Sum-rule bounds on the polarizability of trans-HPOH⁺

HPOH⁺ is a chain H–P–O–H′ with dihedral angle τ (0° is cis), with z pointing from P to O and H in the yz plane on the +y side. It has P–H = 1.44 Å, P–O = 1.58 Å, O–H′ = 0.98 Å, ∠HPO = 95°, ∠H′OP = 119° and τ = 180°. Ĥ is the Coulomb Hamiltonian of 8 electrons (16 more are frozen) in 8 orbitals: 8a′² 9a′² 2a″² 10a′² of Hartree–Fock (RHF) in aug-cc-pVDZ, and the 4 virtual combinations spanning their coupled response to an electric field along x. Its rounded integrals define a finite-basis problem, not the continuum one. Energies are in Eh, with totals counted from E(RHF) = −416.464 Eh. The Fock levels are 8a′ −0.939 (56% on O), 9a′ −0.893 (50% on O), 2a″ −0.835 (86% on O), 10a′ −0.696 (66% on P), v₁ −0.230, v₂ 0.079, v₃ 0.090 and v₄ 0.476. Percentages are uncertified weights of orbitals on atoms and, below, of vectors in excitations i → a of the RHF determinant (only the largest are listed).

ψ is the lowest of 900 ¹A′ states (in Cs). An excited state n, at ω above it, has strength s = |⟨n|X|ψ⟩|², where X sums the electrons' coordinates. Bound α_xx = 2Σs/ω in atomic units, from the sums m_k = Σsωᵏ, which are expectation values in ψ, and a sharp floor under ω. Bounds are rounded outwards. Widths are taken from the printed bounds; other table entries, intermediate steps and diagnostics use unrounded values.

X takes ψ into 864 excited ¹A″ states, as 32% 2a″ → v₃, 14% 8a′ → v₁ and 13% 9a′ → v₂. The lowest (98% 10a′ → v₁) has ω ≥ Δ = 0.195. Both ψ and Δ come from an untimed diagonalization, and are then verified. The sums are m₀ = 4.49416, m₁ = 2.97591, m₂ = 2.19875 and m₃ = 1.77576. Putting every ω at Δ gives Unsöld's α_xx ≤ 2m₀/Δ = 8.9883/0.195 ≈ 46.1. The mean is a₁ = m₁/m₀ = 0.66217, so by convexity α_xx ≥ 8.9883/0.66217 ≈ 13.5. With the variance b₁² = m₂/m₀ − a₁² ≈ 0.05077, the worst case is a 2×2 matrix with elements a₁, b₁ and a* that has one level at Δ. That needs a* = 0.195 + 0.05077/(0.66217 − 0.195) ≈ 0.3037, so α_xx ≤ 8.9883/(0.66217 − 0.05077/0.3037) ≈ 18.2. From m₃ the true element is a₂ ≈ 0.7394, and 8.9883/(0.66217 − 0.05077/0.7394) ≈ 15.1 is a lower bound again. In general the sums through m_2k fix k Lanczos steps, and α_xx = 2m₀/(a₁ − b₁²/(a₂ − b₂²/…)). As the derivatives of 1/ω alternate in sign, this is too low when cut off after a_k (Gauss), and too high when closed by the a* that puts a pole at Δ (Radau):
k | a_k | b_k | a* | α_xx ≥ | ≤ | width/middle
1 | 0.6622 | 0.2253 | 0.3037 | 13.5 | 18.2 | 30%
2 | 0.7394 | 0.4028 | 0.5673 | 15.1 | 16.4 | 8.3%
3 | 0.9462 | 0.6622 | 1.353 | 15.69 | 16.17 | 3.0%
4 | 2.144 | 0.9948 | 1.446 | 15.91 | 16.11 | 1.2%
5 | 2.112 | 1.014 | 1.737 | 16.018 | 16.088 | 0.44%
6 | 2.827 | 1.337 | 1.834 | 16.052 | 16.081 | 0.18%
7 | 2.528 | 1.274 | 2.533 | 16.068 | 16.080 | 0.075%
8 | 3.767 | 1.588 | 2.241 | 16.0746 | 16.0786 | 0.025%

The 8 steps take 9 ms. At k = 2, Gauss puts the rounded strengths 2.627 at 0.472 and 1.868 at 0.929, and Radau 0.435 at 0.195, 3.467 at 0.640 and 0.592 at 1.134. The uncertified spectrum's main lines are 0.324 at 0.195 (98% 10a′ → v₁), 1.23 at 0.623 (88% 2a″ → v₃) and 1.12 at 0.716 (89% 9a′ → v₂). Radau's pole at Δ gives 27% of its bound, and the real level 21% of α_xx. The upper side has 22% of the unrounded slack. The oscillator strengths sum to 2m₁ = 5.95, against 8 active electrons.

For comparison, coupled Hartree–Fock with all electrons and all of aug-cc-pVDZ gives α_xx = 18.1 (uncertified). At a frequency ν < 0.195, 2/ω becomes 1/(ω − ν) + 1/(ω + ν). At k = 8, the ν² coefficient of α_xx lies in [121.7, 122.9], and α_xx(ν) in:
ν | k = 1 | k = 2 | k = 8
0.059 | [13.6, 19.1] | [15.3, 16.9] | [16.5291, 16.5382]
0.12 | [14.0, 23.7] | [15.9, 19.5] | [18.574, 18.640]
0.18 | [14.6, 68.9] | [17.1, 43.0] | [32.9, 36.5]

Changing O–H′ from 0.98 Å, with new orbitals:
O–H′ | Δ | m₀ | a₁ | b₁ | α_xx at k = 1 | at k = 8
0.90 Å | 0.192 | 4.531 | 0.6648 | 0.225 | [13.6, 18.3] | [16.0831, 16.0874]
1.10 Å | 0.199 | 4.440 | 0.6550 | 0.221 | [13.5, 18.0] | [16.0972, 16.1009]

So α_xx is lower at 0.98 Å than at any other value shown.